Bounds on the spin states of a ligand-bridged pair of ions of spin 1/2 and 1, with a hole

The cluster has four orbitals and four electrons, with model parameters in eV:
- ion A: orbital d₁ at ε = −5; U = 8
- ligand L: orbital p at ε = 0; no interaction
- ion B: orbitals d₁ and d₂ at ε = −11; U = 8, J = 1
Each atom has Σ εᵢnᵢ + U Σ nᵢ↑nᵢ↓, plus Kanamori's (U − 5J/2)nᵢnⱼ − 2J Sᵢ·Sⱼ + J(c†ᵢ↑c†ᵢ↓cⱼ↓cⱼ↑ + h.c.) for each pair of its orbitals. The hopping −t Σσ (c†ᵢσ cⱼσ + h.c.) has t = 1.5 for A(d₁)–L(p) and B(d₁)–L(p).

E(S) is this finite model's lowest energy with total spin S, measured from −22 eV, the rounded minimum without hopping. Which spin is lowest, and how much of the Hilbert space does a proof need?

Bounds are rounded outwards (lower ones down, upper ones up, after a tiny safety margin that can shift even round values). Differences and percentages come from the printed numbers.

Write n(s) for an atom with n electrons and spin s. The atomic multiplets used below are
- A: 0(0) at 0; 1(1/2) at −5; 2(0) at −2
- L: 0 for any filling
- B: 1(1/2) at −11; 2(1) at −17; 2(0) at −15; 3(1/2) at −14

Sort the states of spin S into classes by the multiplet on each atom. If a state's parts have lengths xₖ, then ⟨H⟩ ≥ Σ fₖxₖ² − 2Σ τₖₗxₖxₗ, where fₖ is class k's atomic energy and τₖₗ, for l < k, is the norm of the hopping between two classes. So this comparison matrix's lowest eigenvalue bounds E(S) from below. H also conserves the parity of the electron count in each of {A(d₁), L(p), B(d₁)} and B(d₂), so each parity sector can have its own matrix, and E(S) is at least the least of their bounds. Numerically a lowest state lies in (odd, odd) for S = 0, 1 and 2. There the matrix has eight classes for S = 0, eight classes for S = 1 and one class for S = 2.

class | A L B | f | τ to earlier rows, S = 0 | τ to earlier rows, S = 1 | τ to earlier rows, S = 2 | x² at the bound, S = 1 | true weight
1 | 1(1/2) 1(1/2) 2(1) | 0 | – | – | – | 0.672 | 0.688
2 | 1(1/2) 1(1/2) 2(0) | 2 | – | – | no such state | 0.014 | 0.014
3 | 1(1/2) 0(0) 3(1/2) | 3 | 1.84 to 1, 1.06 to 2 | 1.84 to 1, 1.06 to 2 | no such state | 0.097 | 0.086
4 | 2(0) 0(0) 2(1) | 3 | no such state | 2.12 to 1 | no such state | 0.107 | 0.109
5 | 0(0) 2(0) 2(1) | 5 | no such state | 2.12 to 1 | no such state | 0.059 | 0.058
6 | 2(0) 0(0) 2(0) | 5 | 2.12 to 2 | no such state | no such state | – | –
7 | 1(1/2) 2(0) 1(1/2) | 6 | 1.84 to 1, 1.06 to 2 | 1.84 to 1, 1.06 to 2 | no such state | 0.040 | 0.034
8 | 0(0) 2(0) 2(0) | 7 | 2.12 to 2 | no such state | no such state | – | –
9 | 0(0) 1(1/2) 3(1/2) | 8 | 1.50 to 3, 1.50 to 8 | 1.50 to 3, 1.50 to 5 | no such state | 0.006 | 0.006
10 | 2(0) 1(1/2) 1(1/2) | 9 | 1.50 to 6, 1.50 to 7 | 1.50 to 4, 1.50 to 7 | no such state | 0.005 | 0.005

With their entries unrounded, the matrices' lowest eigenvalues are at least −1.557, −2.625 and −0.001. Next, keep all states below a cut in f. Alone they give an upper bound. Keeping their coupling to the rest, whose own block is replaced by floors from its comparison matrix, gives a lower bound. For S = 1 the cuts keep 2, 4, 9 and 15 of 15 states. The last row is a verified diagonalization, and the others took 0.07 s in all.

method | E(0) | E(1) | E(2)
classes by charge alone | ≥ −2.593 | ≥ −2.804 | ≥ −0.001
classes by multiplet | ≥ −1.689 | ≥ −2.671 | ≥ −0.001
classes by multiplet and parity | ≥ −1.557 | ≥ −2.625 | ≥ −0.001
cut at 1 eV | [−1.557, 0.001] | [−2.625, 0.001] | [−0.001, 0.001]
cut at 3 eV | [−1.557, 0.001] | [−2.625, 0.001] | [−0.001, 0.001]
cut at 6 eV | [−1.557, −0.973] | [−2.242, −1.899] | [−0.001, 0.001]
cut at 10 eV | [−1.557, −1.556] | [−2.241, −2.240] | [−0.001, 0.001]
all states | [−1.5567, −1.5566] | [−2.2410, −2.2409] | [−0.0001, 0.0001]

For S = 1 the multiplet bound in the sector shown misses the last row's upper end by 0.3841 eV, or 17% of |E(1)|, which measures the gain from hopping. Making the true state's couplings between classes all negative changes nothing, so the slack comes from its parts not attaining the norms and floors. The ground state is a triplet, and the singlet is 684.2 to 684.4 meV higher. Given its upper bound, the rows down to classes by multiplet already exclude the other spins shown.

With every hopping scaled, the bound by multiplet and parity and a numerical eigenvector give these brackets.

factor | E(0) | E(1) | E(2) | width/|E(1)|
0.25 | [−0.10478, −0.10477] | [−0.243, −0.195] | [−0.00001, 0.00001] | 25%
0.5 | [−0.41197, −0.41196] | [−0.862, −0.710] | [−0.00001, 0.00001] | 21%
1.5 | [−3.18717, −3.18716] | [−4.662, −4.057] | [−0.00001, 0.00001] | 15%
2 | [−5.04649, −5.04648] | [−6.807, −5.993] | [−0.00001, 0.00001] | 14%